H₄³⁺ as a chain of two pairs: a two-sided bound from Temple's inequality, with the next level bounded by Sturmians

An electron moves around these fixed nuclei, with positions (x, y, z) in bohr:
  1: charge 1 at (0, 0, −1.225)
  2: charge 1 at (0, 0, −0.525)
  3: charge 1 at (0, 0, 0.525)
  4: charge 1 at (0, 0, 1.225)
E is the ground-state energy. In atomic units, without the constant repulsion between the nuclei, H = −∇²/2 + V, where V is the sum over the nuclei of −(charge)/(distance from the nucleus). Write Δ for ∇².
A variational calculation with many Gaussians gives E ≈ −3.1223 (computed). It guides the search, but the proof does not rely on it. The task is to bound E from both sides, without a basis set. Proved bounds are rounded outwards at each step, and the window comes from the printed bounds.

Let E₁ be the next level among states that are even in x, y and z, as the lowest one is. On these states (H − E)(H − E₁) ≥ 0, as no level lies between. For a trial state with mean ⟨H⟩ < E₁ and variance σ² = ⟨H²⟩ − ⟨H⟩², that gives
  ⟨H⟩ − σ²/(E₁ − ⟨H⟩) ≤ E ≤ ⟨H⟩ (Temple's inequality).
E₁ may be replaced by a proved lower bound that is still above ⟨H⟩, but not by a variational estimate, which is too high. So first bound E₁ from below.

Let T = (k² − ∇²)/2. By the Birman–Schwinger principle, H has as many levels below −k²/2 as −kT⁻¹V has eigenvalues above k. For one nucleus of charge Z, that operator's eigenvalues are Z/n, and its eigenfunctions are the Sturmians of shell n, which are hydrogen-like orbitals that all have the exponent k. Keep the shells n ≤ N on each nucleus, and raise its other eigenvalues to Z/(N + 1). In the inner product ⟨f|T|g⟩, that gives
  −kT⁻¹V ≤ C + F,
where the number C is the sum of Z/(N + 1) over the nuclei, and F is the sum of Z(1/n − 1/(N + 1)) times the projection on each shell that is kept. F has finite rank, so its eigenvalues are those of a small matrix of the Sturmians' overlaps. These are polynomials times exponentials, such as (1 + kR) exp(−kR) for two 1s Sturmians a distance R apart. If C plus F's second largest eigenvalue on these states is at most k, then E₁ ≥ −k²/2. Each step tries one more shell on each group of nuclei, up to N = 3, and keeps the best if it gains enough. Here are the smallest such k, rounded up, as shells are added, where N is listed for the groups of nuclei {1, 4} and {2, 3}:
  N | size of the matrix | C | k | F's two largest eigenvalues | −k²/2, rounded down
  1, 1 | 2 | 2.000 | 2.27 | 0.904, 0.265 | −2.58
  2, 1 | 4 | 1.667 | 2.07 | 1.158, 0.399 | −2.15 (kept)
  1, 2 | 4 | 1.667 | 2.07 | 1.209, 0.395 | −2.15
  3, 1 | 8 | 1.500 | 1.98 | 1.326, 0.479 | −1.97
  2, 2 | 6 | 1.333 | 1.83 | 1.528, 0.493 | −1.68 (kept)
  3, 2 | 10 | 1.167 | 1.73 | 1.726, 0.557 | −1.50 (kept)
  2, 3 | 10 | 1.167 | 1.77 | 1.716, 0.602 | −1.57
  3, 3 | 14 | 1.000 | 1.67 | 1.919, 0.669 | −1.40 (kept)
At k = 1.67, the condition was verified in interval arithmetic, which proves E₁ ≥ −1.4.

Terms that are alike share a coefficient, and are written as sums:
  Σ is over all the nuclei
  Σ_A is over nuclei 1 and 4
  Σ_B is over nuclei 2 and 3
  Σ_K is over the pairs (1, 2) and (4, 3), 0.70 apart
  Σ_L is over the pair (2, 3), 1.1 apart
Inside a sum, a is the electron's distance from the first nucleus and b from the second. So |∇a| = 1 and Δa = 2/a, and c = ∇a·∇b is the cosine of the angle between the directions to the two nuclei. Also r² = x² + y² + z².

Now take ψ = P, with P a combination of Slater-like functions, so that Hψ = VP − ΔP/2. The variance is the mean square of Hψ/ψ − ⟨H⟩, the deviation of the local energy. The tables of regions show where that is large, but do not steer the search. Each round scans a fixed list of functions, with exponents and constants sized from the variational calculation, skipping any that are nearly combinations of those in use. Of the candidates that do not raise ⟨H⟩ too far, it keeps the one that gives the least σ². The others shown are sampled afterwards, favouring a low σ² or ⟨H⟩ but leaving out near-ties with the one kept. These rounds are only computed, and the last state is then treated rigorously.

Using the computed E, draw an exponent at random near 0.9√(−2E), and round it. Start with equal orbitals on all the nuclei, P = Σ(exp(−2.3a)).
Then ⟨H⟩ ≈ −2.96 and σ² ≈ 2.4. Temple's correction is about 2.4/1.6 ≈ 1.5.

Round 1. The variance comes from these regions:
  region | probability | share of σ² | mean deviation there
  within 0.3 of nucleus 1 or 4 | 7% | 53% | 2.7
  within 0.3 of nucleus 2 or 3 | 8% | 34% | 1.4
  elsewhere | 85% | 13% | −0.4
Some of the candidates have these Laplacians:
  f = Σ_L(b² exp(−2.3a) + a² exp(−2.3b)), Δf = Σ_L((6 − 4.6b²/a + 5.29b² − 9.2bc) exp(−2.3a) + (6 − 4.6a²/b + 5.29a² − 9.2ac) exp(−2.3b)).
  f = Σ_A(a² exp(−2.3a)), Δf = Σ_A((6 − 13.8a + 5.29a²) exp(−2.3a)).
  f = Σ_K(ab exp(−2a − 2b)), Δf = Σ_K((2a/b + 2b/a − 8a − 8b + 2c + 8ab − 4ac − 4bc + 8abc) exp(−2a − 2b)).
  f = exp(−2.3√(0.5 + r²)), Δf = (5.29r²/(0.5 + r²) + 2.3r²/((0.5 + r²)√(0.5 + r²)) − 6.9/√(0.5 + r²)) exp(−2.3√(0.5 + r²)).
  f = Σ_L(exp(−2.3a − 1.15b) + exp(−1.15a − 2.3b)), Δf = Σ_L((−4.6/a − 2.3/b + 1.3225(5 + 4c)) exp(−2.3a − 1.15b) + (−2.3/a − 4.6/b + 1.3225(5 + 4c)) exp(−1.15a − 2.3b)).
  f = Σ_L((a + b) exp(−1.15a − 1.15b)), Δf = Σ_L((2/a − 2.3(a + b)/a + 2/b − 2.3(a + b)/b − 4.6(1 + c) + 2.645(1 + c)(a + b)) exp(−1.15a − 1.15b)).
With the coefficients that minimize σ² for each of the 81 candidates, the results include:
  function | its coefficient | ⟨H⟩ | σ²
  Σ_L(b² exp(−2.3a) + a² exp(−2.3b)) | 0.50 | −2.940 | 1.80
  Σ_A(a² exp(−2.3a)) | 1.9 | −2.863 | 0.756
  Σ_K(ab exp(−2a − 2b)) | 5.9 | −3.032 | 0.261
  exp(−2.3√(0.5 + r²)) | 6.8 | −3.093 | 0.339
  Σ_L(exp(−2.3a − 1.15b) + exp(−1.15a − 2.3b)) | no gain (meaning under about 1%)
  Σ_L((a + b) exp(−1.15a − 1.15b)) | 3.4 | −3.083 | 0.185
Keep Σ_L((a + b) exp(−1.15a − 1.15b)). Rounded, P = Σ(exp(−2.3a)) + 3.4 Σ_L((a + b) exp(−1.15a − 1.15b)).
Then ⟨H⟩ ≈ −3.08 and σ² ≈ 0.19. Temple's correction is about 0.19/1.7 ≈ 0.11.

Round 2. The variance comes from these regions:
  region | probability | share of σ² | mean deviation there
  within 0.3 of nucleus 1 or 4 | 3% | 23% | 0.3
  within 0.3 of nucleus 2 or 3 | 6% | 14% | −0.6
  in between | 90% | 61% | 0.02
  over 2 from every nucleus | 1% | 2% | 0.48
Some of the candidates have these Laplacians:
  f = Σ_K(b exp(−2.3a)), Δf = Σ_K((2/b − 4.6b/a + 5.29b − 4.6c) exp(−2.3a)).
  f = Σ_L(exp(−1.15a − 1.15b)), Δf = Σ_L((−2.3/a − 2.3/b + 2.645(1 + c)) exp(−1.15a − 1.15b)).
  f = Σ_B(a² exp(−2.3a)), Δf = Σ_B((6 − 13.8a + 5.29a²) exp(−2.3a)).
  f = Σ_K((a² − b²) exp(−4a)), Δf = Σ_K((−24a + 8b²/a + 16a² − 16b² + 16bc) exp(−4a)).
  f = Σ_B(a² exp(−6a)), Δf = Σ_B((6 − 36a + 36a²) exp(−6a)).
With the coefficients that minimize σ² for each of the 80 candidates, the results include:
  function | its coefficient | ⟨H⟩ | σ²
  Σ_K(b exp(−2.3a)) | −0.42 | −3.094 | 0.131
  Σ_L(exp(−1.15a − 1.15b)) | 3.1 | −3.100 | 0.101
  Σ_B(a² exp(−2.3a)) | −1.3 | −3.110 | 0.117
  Σ_K((a² − b²) exp(−4a)) | 0.45 | −3.097 | 0.111
  Σ_B(a² exp(−6a)) | 3.2 | −3.094 | 0.168
Keep Σ_L(exp(−1.15a − 1.15b)). Rounded, P = Σ(exp(−2.3a)) + 3 Σ_L((a + b) exp(−1.15a − 1.15b)) + 3 Σ_L(exp(−1.15a − 1.15b)).
Then ⟨H⟩ ≈ −3.102 and σ² ≈ 0.10. Temple's correction is about 0.10/1.7 ≈ 0.059.

Round 3. The variance comes from these regions:
  region | probability | share of σ² | mean deviation there
  within 0.3 of nucleus 1 or 4 | 2% | 21% | −0.2
  within 0.3 of nucleus 2 or 3 | 7% | 12% | −0.12
  in between | 90% | 65% | 0.01
  over 2 from every nucleus | 1% | 2% | 0.41
Some of the candidates have these Laplacians:
  f = Σ_K(exp(−1.15a − 1.15b)), Δf = Σ_K((−2.3/a − 2.3/b + 2.645(1 + c)) exp(−1.15a − 1.15b)).
  f = Σ_A(exp(−2.3a)), Δf = Σ_A((5.29 − 4.6/a) exp(−2.3a)).
  f = exp(−4√(0.5 + r²)), Δf = (16r²/(0.5 + r²) + 4r²/((0.5 + r²)√(0.5 + r²)) − 12/√(0.5 + r²)) exp(−4√(0.5 + r²)).
With the coefficients that minimize σ² for each of the 79 candidates, the results include:
  function | its coefficient | ⟨H⟩ | σ²
  Σ_K(ab exp(−2a − 2b)) | 3.8 | −3.1161 | 0.0465
  Σ_K(exp(−1.15a − 1.15b)) | 7.5 | −3.1204 | 0.00969
  Σ_A(exp(−2.3a)) | no gain
  exp(−4√(0.5 + r²)) | no gain
Keep Σ_K(exp(−1.15a − 1.15b)). Rounded, P = Σ(exp(−2.3a)) + 5.7 Σ_L((a + b) exp(−1.15a − 1.15b)) + 12 Σ_L(exp(−1.15a − 1.15b)) + 7.5 Σ_K(exp(−1.15a − 1.15b)).
Then ⟨H⟩ ≈ −3.1203 and σ² ≈ 0.0097. Temple's correction is about 0.0097/1.7 ≈ 0.0057.

Round 4. The variance comes from these regions:
  region | probability | share of σ² | mean deviation there
  within 0.3 of nucleus 1 or 4 | 3% | 7% | −0.04
  within 0.3 of nucleus 2 or 3 | 7% | 23% | 0.05
  in between | 89% | 63% | −0.01
  over 2 from every nucleus | 1% | 7% | 0.28
Some of the candidates have these Laplacians:
  f = Σ_K(exp(−0.46a − 1.84b)), Δf = Σ_K((−0.92/a − 3.68/b + 0.2116(17 + 8c)) exp(−0.46a − 1.84b)).
  f = Σ_K(exp(−2.3b)/(2 + a)), Δf = Σ_K((−4.6/(b(2 + a)) + 5.29/(2 + a) − 2/(a(2 + a)²) + 4.6c/(2 + a)² + 2/(2 + a)³) exp(−2.3b)).
  f = Σ_K(exp(−2a − 2b)), Δf = Σ_K((−4/a − 4/b + 8 + 8c) exp(−2a − 2b)).
  f = Σ_A(exp(−6a)), Δf = Σ_A((36 − 12/a) exp(−6a)).
With the coefficients that minimize σ² for each of the 77 candidates, the results include:
  function | its coefficient | ⟨H⟩ | σ²
  Σ_K(exp(−0.46a − 1.84b)) | −0.67 | −3.1207 | 0.00819
  Σ_K(exp(−2.3b)/(2 + a)) | −1.1 | −3.1209 | 0.00752
  Σ_K(exp(−2a − 2b)) | −2.3 | −3.1213 | 0.00343
  Σ_K(ab exp(−2a − 2b)) | 3.6 | −3.1215 | 0.00331
  Σ_A(a² exp(−2.3a)) | −0.53 | −3.1206 | 0.00838
  Σ_A(exp(−6a)) | no gain
Keep Σ_K(ab exp(−2a − 2b)). Rounded, P = Σ(exp(−2.3a)) + 2.6 Σ_L((a + b) exp(−1.15a − 1.15b)) + 6.3 Σ_L(exp(−1.15a − 1.15b)) + 3.4 Σ_K(exp(−1.15a − 1.15b)) + 3.6 Σ_K(ab exp(−2a − 2b)).
Then ⟨H⟩ ≈ −3.1215 and σ² ≈ 0.0033. Temple's correction is about 0.0033/1.7 ≈ 0.0019.

Round 5. The variance comes from these regions:
  region | probability | share of σ² | mean deviation there
  within 0.3 of nucleus 1 or 4 | 3% | 12% | −0.02
  within 0.3 of nucleus 2 or 3 | 7% | 10% | 0.01
  in between | 89% | 69% | within ±0.005
  over 2 from every nucleus | 1% | 9% | 0.20
Some of the candidates have these Laplacians:
  f = Σ_L(exp(−3a − 3b)), Δf = Σ_L((−6/a − 6/b + 18 + 18c) exp(−3a − 3b)).
  f = r² exp(−2.3√(2 + r²)), Δf = (6 + 5.29r⁴/(2 + r²) + 2.3r⁴/((2 + r²)√(2 + r²)) − 16.1r²/√(2 + r²)) exp(−2.3√(2 + r²)).
  f = Σ_L((a + b)² exp(−1.15a − 1.15b)), Δf = Σ_L((4(a + b)/a − 2.3(a + b)²/a + 4(a + b)/b − 2.3(a + b)²/b + 4(1 + c) − 9.2(1 + c)(a + b) + 2.645(1 + c)(a + b)²) exp(−1.15a − 1.15b)).
  f = Σ_A(exp(−2.3a)/(1 + a)), Δf = Σ_A((−4.6/(a(1 + a)) + 5.29/(1 + a) − 2/(a(1 + a)²) + 4.6/(1 + a)² + 2/(1 + a)³) exp(−2.3a)).
  f = Σ_K(ab exp(−1.15a − 1.15b)), Δf = Σ_K((2a/b + 2b/a − 2.3a(2 + c) − 2.3b(2 + c) + 2c + 2.645ab(1 + c)) exp(−1.15a − 1.15b)).
With the coefficients that minimize σ² for each of the 76 candidates, the results include:
  function | its coefficient | ⟨H⟩ | σ²
  Σ_L(exp(−3a − 3b)) | −2.6 | −3.12188 | 0.00247
  r² exp(−2.3√(2 + r²)) | −1.9 | −3.12217 | 0.00166
  Σ_L((a + b)² exp(−1.15a − 1.15b)) | −0.29 | −3.12218 | 0.00162
  Σ_L(exp(−2.3b)/(2 + a) + exp(−2.3a)/(2 + b)) | −0.30 | −3.12158 | 0.00309
  Σ_A(exp(−2.3a)/(1 + a)) | 0.099 | −3.12167 | 0.00282
  Σ_K(ab exp(−1.15a − 1.15b)) | −0.44 | −3.12210 | 0.00178
Keep Σ_L((a + b)² exp(−1.15a − 1.15b)). Rounded, P = Σ(exp(−2.3a)) + 3.5 Σ_L((a + b) exp(−1.15a − 1.15b)) + 5.6 Σ_L(exp(−1.15a − 1.15b)) + 3.2 Σ_K(exp(−1.15a − 1.15b)) + 3.36 Σ_K(ab exp(−2a − 2b)) − 0.3 Σ_L((a + b)² exp(−1.15a − 1.15b)).
Then ⟨H⟩ ≈ −3.12218 and σ² ≈ 0.0016. Temple's correction is about 0.0016/1.7 ≈ 9.4×10⁻⁴.

Round 6. The variance comes from these regions:
  region | probability | share of σ² | mean deviation there
  within 0.3 of nucleus 1 or 4 | 3% | 15% | −0.01
  within 0.3 of nucleus 2 or 3 | 7% | 20% | 0.01
  in between | 89% | 65% | within ±0.0005
  over 2 from every nucleus | 1% | under 0.5% | 0.006
Some of the candidates have these Laplacians:
  f = z² exp(−4√(0.5 + r²)), Δf = (2 + 16r²z²/(0.5 + r²) + 4r²z²/((0.5 + r²)√(0.5 + r²)) − 28z²/√(0.5 + r²)) exp(−4√(0.5 + r²)).
  f = z² exp(−4√(2 + r²)), Δf = (2 + 16r²z²/(2 + r²) + 4r²z²/((2 + r²)√(2 + r²)) − 28z²/√(2 + r²)) exp(−4√(2 + r²)).
  f = Σ_L((a − b)² exp(−1.15a − 1.15b)), Δf = Σ_L((4(a − b)/a − 2.3(a − b)²/a − 4(a − b)/b − 2.3(a − b)²/b + 4(1 − c) + 2.645(1 + c)(a − b)²) exp(−1.15a − 1.15b)).
  f = z² exp(−2.3√(2 + r²))/(2 + r²), Δf = (2/(2 + r²) − 16.1z²/((2 + r²)√(2 + r²)) − 14z²/(2 + r²)² + 5.29r²z²/(2 + r²)² + 11.5r²z²/((2 + r²)²√(2 + r²)) + 8r²z²/(2 + r²)³) exp(−2.3√(2 + r²)).
  f = Σ_K(exp(−2.3a)/(2 + b)), Δf = Σ_K((−4.6/(a(2 + b)) + 5.29/(2 + b) − 2/(b(2 + b)²) + 4.6c/(2 + b)² + 2/(2 + b)³) exp(−2.3a)).
With the coefficients that minimize σ² for each of the 75 candidates, the results include:
  function | its coefficient | ⟨H⟩ | σ²
  z² exp(−4√(0.5 + r²)) | 4.6 | −3.12223 | 0.00128
  z² exp(−4√(2 + r²)) | 73 | −3.12226 | 0.00114
  Σ_L((a − b)² exp(−1.15a − 1.15b)) | no gain
  z² exp(−2.3√(2 + r²))/(2 + r²) | 9.5 | −3.12222 | 0.00131
  Σ_K(exp(−2a − 2b)) | −4.0 | −3.12227 | 7.59×10⁻⁴
  Σ_K(exp(−2.3a)/(2 + b)) | 0.11 | −3.12217 | 0.00156
Keep Σ_K(exp(−2a − 2b)). Rounded, P = Σ(exp(−2.3a)) + 6.6 Σ_L((a + b) exp(−1.15a − 1.15b)) + 10.7 Σ_L(exp(−1.15a − 1.15b)) + 10.8 Σ_K(exp(−1.15a − 1.15b)) − 3 Σ_K(ab exp(−2a − 2b)) − 0.74 Σ_L((a + b)² exp(−1.15a − 1.15b)) − 4 Σ_K(exp(−2a − 2b)).
Then ⟨H⟩ ≈ −3.12226 and σ² ≈ 7.8×10⁻⁴. Temple's correction is about 7.8×10⁻⁴/1.7 ≈ 4.6×10⁻⁴.
One more round finds a smaller σ², but it is below the search's preset floor on σ², so that state is not kept, and the search stops.

For the last state kept, integration with interval arithmetic on boxes, with separate bounds at the nuclei and far away, gives −3.122282 ≤ ⟨H⟩ ≤ −3.122246 and σ² ≤ 7.80×10⁻⁴. Temple's correction is at most 7.80×10⁻⁴/1.72 ≤ 4.54×10⁻⁴, which proves −3.122736 ≤ E ≤ −3.122246, a window of 4.9×10⁻⁴.